Ground-state phase diagram of the 4-state Potts model on the stuffed honeycomb lattice

The infinite stuffed honeycomb lattice consists of the integer points (x, y), of type A where x − y is divisible by 3 and B elsewhere, with metric R² = x² + xy + y². Each site has one of 4 colours s, and H = Σ J δ(sᵢ, sⱼ), counting each pair once, with couplings labelled by symmetry class.

class | R² | example | pairs per site
1 | 1 | (0,0) to (1,0), A–B | 2
1′ | 1 | (1,0) to (0,1), B–B | 1
3′ | 4 | (−1,0) to (1,0), B–B | 1

Bound the ground-state energy per site, E₀, for all real J₁, J₁′ and J₃′.

With spatial averages P = ⟨δ(sᵢ, sⱼ)⟩, the energy per site is E = 2J₁P₁ + J₁′P₁′ + J₃′P₃′. An inequality that holds in every state of a small cluster can be averaged over all the cluster's symmetry images. That makes it a linear constraint on these moments in any configuration, periodic or not. Below, a, b, c, … are the values on a cluster's sites, in order, and brackets give the classes of their pairs.

On the straight row a (−1,0), b (0,0), c (1,0) [ab, bc in class 1; ac in 3′], weights 1, −1, 1 give ⟨Σ N²⟩ = 3 − 4P₁ + 2P₃′ ≥ 1, or L₁ = 1 − 2P₁ + P₃′ ≥ 0. Here N is the total weight of the sites of one colour, and 4 integers with a given sum have the least Σ N² when as equal as possible.
On the equilateral triangle a (0,0), b (1,0), c (0,1) [ab, ac in 1; bc in 1′], weights −1, 1, 1 give ⟨Σ N²⟩ = 3 − 4P₁ + 2P₁′ ≥ 1, or L₂ = 1 − 2P₁ + P₁′ ≥ 0.
On a (2,0), b (1,0), c (0,1), d (0,2) [ab, bc, cd in 1′; da in 3′], one of a = b, b = c, c = d, d ≠ a must fail. Their failure rates obey 3(1 − P₁′) + (P₃′) ≥ 1, or L₃ = 2 − 3P₁′ + P₃′ ≥ 0.
On a (1,0), b (2,0), c (0,1), d (1,1), e (0,2), with [ab] for δ(a, b), add these lines, whose means follow the arrows:
  −([bd] + [de]) − 2([ad] + [cd]) → −6P₁
  2([ab] + [ac] + [ce]) → 6P₁′
  −[be] → −P₃′
Over 4⁵ states the least sum is −3, so L₄ = 3 − 6P₁ + 6P₁′ − P₃′ ≥ 0.

These, with the obvious P₁ ≥ 0, P₁′ ≥ 0, P₃′ ≥ 0 and 1 − P₃′ ≥ 0, enclose a polytope with 9 vertices. As E is linear, its least value at a vertex bounds E₀ from below.

vertex | k with Lₖ = 0 | P₁ | P₁′ | P₃′ | E
I | 1, 2, 3 | 1 | 1 | 1 | 2J₁ + J₁′ + J₃′
II | 1, 2, 4 | 1/2 | 0 | 0 | J₁
III | 3 | 0 | 1 | 1 | J₁′ + J₃′
IV | – | 0 | 0 | 0 | 0
V | 2, 4 | 2/3 | 1/3 | 1 | (4J₁ + J₁′ + 3J₃′)/3
VI | 1, 3 | 1/2 | 2/3 | 0 | (3J₁ + 2J₁′)/3
VII | 3 | 0 | 2/3 | 0 | 2J₁′/3
VIII | 4 | 1/3 | 0 | 1 | (2J₁ + 3J₃′)/3
IX | – | 0 | 0 | 1 | J₃′

Periodic structures realize these:
I: colour 1 everywhere.
II: colour 1 where x − y ≡ 1 mod 3; otherwise colour 2 (3-site cell).
III: colour 1 on type A and colour 2 on type B.
IV: colour 1 where x − y ≡ 1 mod 3; colour 2 for 2; otherwise colour 3 (3-site cell).
V: colour 1 where x − y ≡ 0, 1, 5 mod 6; otherwise colour 2 (6-site cell).
VI: colour 1 where x − y ≡ 1, 2 mod 6; otherwise colour 2 (6-site cell).
VII: colour 1 where x − y ≡ 0 mod 6; colour 2 for 3; colour 3 for 4, 5; otherwise colour 4 (6-site cell).
VIII: colour 1 at (0,0), (3,1), (1,3); colour 2 at (2,0), (0,2), (0,3); colour 3 at (3,0), (0,1), (2,1); otherwise colour 4, with periods (2,2), (−2,4) (12-site 2×2 cell).
IX: colour 1 at (0,0), (2,0), (0,2); colour 2 at (1,1), (3,1), (1,3); colour 3 at (0,1), (2,1), (0,3); otherwise colour 4, with periods (2,2), (−2,4) (12-site 2×2 cell).

As all 9 are realized, the bound is always exact. A realized vertex is a ground state wherever no adjacent vertex (in brackets) is lower, for example:
III: J₁ ≥ 0 (I), J₁′ + 3J₃′ ≤ 0 (VII), J₁′ ≤ 0 (IX).
IV: J₁ ≥ 0 (II), J₁′ ≥ 0 (VII), J₃′ ≥ 0 (IX).
V: J₁ + J₁′ ≥ 0 (I), J₁ + J₁′ + 3J₃′ ≤ 0 (II), 2J₁ + J₁′ ≤ 0 (VIII).
VI: 3J₁ + J₁′ + 3J₃′ ≥ 0 (I), J₁′ ≤ 0 (II), J₁ ≤ 0 (VII).
VII: J₁′ + 3J₃′ ≥ 0 (III), J₁′ ≤ 0 (IV), J₁ ≥ 0 (VI).
VIII: J₁ ≥ 3J₃′ (II), 2J₁ + J₁′ ≥ 0 (V), J₁ ≤ 0 (IX).
IX: J₁′ ≥ 0 (III), J₃′ ≤ 0 (IV), J₁ ≥ 0 (VIII).

The last table starts from the box in which each moment has its own range, and admits the Lₖ by cluster size. It counts the region's vertices and those that a structure realizes. The searches whose results were kept took 0.1 s.

inequalities | vertices | realized | relative volume
none | 8 | 4 | 1.83
up to 3 sites | 8 | 5 | 1.22
up to 4 sites | 8 | 7 | 1.02
up to 5 sites | 9 | 9 | 1.00